Slowest relaxation of exchange of single quanta between equally spaced levels

N particles react by
A + C ⇌ 2B, k = 1 forward, 2 back
A + D ⇌ B + C, k = 2 forward, 1 back
A + E ⇌ B + D, k = 2 forward, 6 back
B + D ⇌ 2C, k = 8 forward, 2 back
B + E ⇌ C + D, k = 2 forward, 3 back
C + E ⇌ 2D, k = 1 forward, 6 back
at rates k·nn′/N, or k·n(n − 1)/N for like reactants. Bound the master equation's least nonzero decay rate Δ, over all compositions, as N → ∞.

All bounds are rounded outwards (lower ones down, upper ones up).

Write dp/dt = −Hp/N. Detailed balance holds at A:B:C:D:E = 1:1:2:1:3, so H is similar to a sum of positive terms hᵢⱼ, one for each pair of particles. It conserves n(B) + 2n(C) + 3n(D) + 4n(E). Two particles: H = [[1,−4], [−1,4]] on AC,BB; H = [[2,−1], [−2,1]] on AD,BC; H = [[2,−6,0], [−2,14,−4], [0,−8,4]] on AE,BD,CC; H = [[2,−3], [−2,3]] on BE,CD; H = [[1,−12], [−1,12]] on CE,DD; and H = 0 on any other pair. So a pair term has norm at most 17.212.

Upper bounds. The fractions obey a′ = −ac − 2ad − 2ae + 2b² + bc + 6bd, b′ = 2ac + 2ad + 2ae − 4b² − bc − 14bd − 2be + 2c² + 3cd, c′ = −ac + 2ad + 2b² − bc + 16bd + 2be − 4c² − 3cd − ce + 6d², d′ = −2ad + 2ae + bc − 14bd + 2be + 2c² − 3cd + 2ce − 12d², e′ = −2ae + 6bd − 2be + 3cd − ce + 6d². Near an equilibrium, linear observables are eigenfunctions up to an error of order 1/√N, so each nonzero eigenvalue x of the linearized dynamics is at least Δ. Among the species present, its matrix is minus the Jacobian. For absent species it is instead minus the rate matrix of one such particle in that background, which counts as lost when a reaction leaves two of them. A search for equilibria with low x gave these examples. By composition A:B:C:D:E,
1:0:0:0:0 has [[0,0,0,0,0], [0,0,0,0,0], [0,0,1,0,0], [0,0,0,2,0], [0,0,0,0,2]], x²(x − 1)(x − 2)² = 0, so Δ ≤ 1.
0:0:0:0:1 has [[2,0,0,0,0], [0,2,0,0,0], [0,0,1,0,0], [0,0,0,0,0], [0,0,0,0,0]], x²(x − 1)(x − 2)² = 0, so Δ ≤ 1.
432:72:24:2:1 has [[30,−324,360,432,864], [−54,630,−894,72,−720], [20,−298,703,−1968,−120], [2,2,−164,1992,−1056], [2,−10,−5,−528,1032]]/531, so Δ ≤ 1.319.
1:1:2:1:3 has [[5,−6,0,−2,1], [−6,15,−6,3,0], [0,−12,12,−12,0], [−2,3,−6,23,−4], [3,0,0,−12,3]]/4, x²(4x³ − 58x² + 243x − 288) = 0, so Δ ≤ 2.035.
1:2:8:8:48 has [[120,−64,−1,−10,2], [−128,232,−56,2,2], [−8,−224,139,−106,4], [−80,8,−106,246,−22], [96,48,24,−132,14]]/67, x²(300763x³ − 3371239x² + 11509796x − 11550476) = 0, so Δ ≤ 1.801.

Lower bounds. H² sums products of pair terms that coincide (≥ 0), share one particle (T) or are disjoint (R ≥ 0). If T + tR ≥ κH for n particles and some fixed t, averaging over the n-subsets of N particles gives T + tR(n − 3)/(N − 3) ≥ κH(N − 2)/(n − 2). For large N the left side is at most H², so Δ ≥ κ/(n − 2). For n = 3, κ is the least generalized eigenvalue away from the zero mode. On the classes of connected states on which H acts, leaving out repeated spectra:
AAC,ABB: H = [[2,−4], [−2,4]], T = [[2,−4], [−2,4]], κ = 1
AAD,ABC,BBB: H = [[4,−1,0], [−4,2,−12], [0,−1,12]], T = [[8,−3,12], [−12,12,−108], [4,−9,96]], κ² − 10κ + 15 = 0, κ = 5 − √10
AAE,ABD,ACC,BBC: H = [[4,−6,0,0], [−4,16,−4,−2], [0,−8,6,−4], [0,−2,−2,6]], T = [[8,−24,0,12], [−16,70,−12,−22], [0,−24,18,−12], [8,−22,−6,22]], (κ − 3)(7κ² − 41κ + 18) = 0, κ = (41 − √1177)/14
ABE,ACD,BBD,BCC: H = [[4,−3,−12,0], [−2,6,−4,−2], [−2,−1,32,−4], [0,−2,−16,6]], T = [[20,−3,−228,30], [−2,24,−76,−2], [−38,−19,616,−78], [20,−2,−312,50]], 23κ³ − 563κ² + 2437κ − 2365 = 0, κ = 1.394
ACE,ADD,BBE,BCD,CCC: H = [[4,−12,−4,−6,0], [−1,16,0,−1,0], [−1,0,8,−3,0], [−2,−4,−4,18,−12], [0,0,0,−8,12]], T = [[10,−60,−4,−12,0], [−5,104,8,−25,12], [−1,24,40,−57,36], [−4,−100,−76,190,−144], [0,32,32,−96,96]], 11κ⁴ − 256κ³ + 1875κ² − 5242κ + 4800 = 0, κ = 1.894
ADE,BCE,BDD,CCD: H = [[4,−1,−12,0], [−2,4,−12,−6], [−2,−1,40,−4], [0,−2,−16,10]], T = [[20,7,−324,30], [14,16,−252,−6], [−54,−21,1064,−122], [20,−2,−488,98]], 23κ³ − 749κ² + 3677κ − 2559 = 0, κ = 0.8340
AEE,BDE,CCE,CDD: H = [[4,−6,0,0], [−4,16,−4,−6], [0,−8,6,−12], [0,−2,−2,18]], T = [[8,−24,0,36], [−16,74,−4,−126], [0,−8,18,−84], [8,−42,−14,174]], 7κ³ − 100κ² + 299κ − 218 = 0, κ = 1.108
BEE,CDE,DDD: H = [[4,−3,0], [−4,4,−36], [0,−1,36]], T = [[8,−9,108], [−12,36,−972], [4,−27,864]], κ² − 26κ + 45 = 0, κ = 13 − 2√31
So Δ ≥ 0.478.
For n = 4, t = 1, κ is the least generalized eigenvalue away from the zero mode. On the worst classes of connected states on which H acts, leaving out repeated spectra:
AAAC,AABB: H = [[3,−4], [−3,4]], T + R = [[6,−8], [−6,8]], κ = 2
AAAE,AABD,AACC,ABBC,BBBB: H = [[6,−6,0,0,0], [−6,18,−4,−2,0], [0,−8,8,−4,0], [0,−4,−4,7,−24], [0,0,0,−1,24]], T + R = [[24,−48,0,12,0], [−48,148,−24,−28,48], [0,−48,44,−24,96], [24,−56,−24,66,−624], [0,4,4,−26,480]], 4κ⁴ − 143κ³ + 1513κ² − 5582κ + 5192 = 0, κ = 1.384
ADEE,BCEE,BDDE,CCDE,CDDD: H = [[6,−1,−12,0,0], [−2,7,−12,−6,0], [−4,−2,42,−4,−9], [0,−4,−16,12,−36], [0,0,−2,−2,45]], T + R = [[48,14,−372,30,108], [28,50,−312,−36,324], [−124,−52,1272,−114,−594], [40,−24,−456,200,−1440], [8,12,−132,−80,1602]], 85κ⁴ − 6377κ³ + 143509κ² − 925020κ + 1424748 = 0, κ = 2.249
AEEE,BDEE,CCEE,CDDE,DDDD: H = [[6,−6,0,0,0], [−6,18,−4,−6,0], [0,−8,8,−12,0], [0,−4,−4,19,−72], [0,0,0,−1,72]], T + R = [[24,−48,0,36,0], [−48,156,−8,−144,432], [0,−16,44,−120,864], [24,−96,−40,306,−5616], [0,4,4,−78,4320]], 4κ⁴ − 323κ³ + 5351κ² − 26554κ + 36504 = 0, κ = 2.288
So Δ ≥ 0.692.

Lower bounds on Δ as n grows. Knabe's version uses only the n-particle gap ε and the pair term's norm, and the other columns are κ/(n − 2):
n | largest matrix | gap ε of H ≥ | Knabe (ε − 17.212)/(n − 2) | t = 0 | t = 1 | t = 100 | seconds
3 | 5 | 3.661 | none | 0.478 | 0.478 | 0.478 | 0.07
4 | 8 | 4.72 | none | 0.659 | 0.692 | 0.763 | 0.1
5 | 12 | 5.883 | none | 0.771 | 0.815 | 0.887 | 0.1
7 | 24 | 8.396 | none | 0.908 | 0.961 | 1 | 0.2
10 | 55 | 12.42 | none | 1 | 1 | 1 | 0.9
15 | 150 | 17.99 | 0.0598 | 0.999999 | 0.999999 | 0.999999 | 2

So Δ = 1 exactly. A worst state (uncertified) at n = 15, t = 100 has mean composition 92:3:5:≈0:≈0%, against 100:0:0:0:0% for the nearest tied best equilibrium above.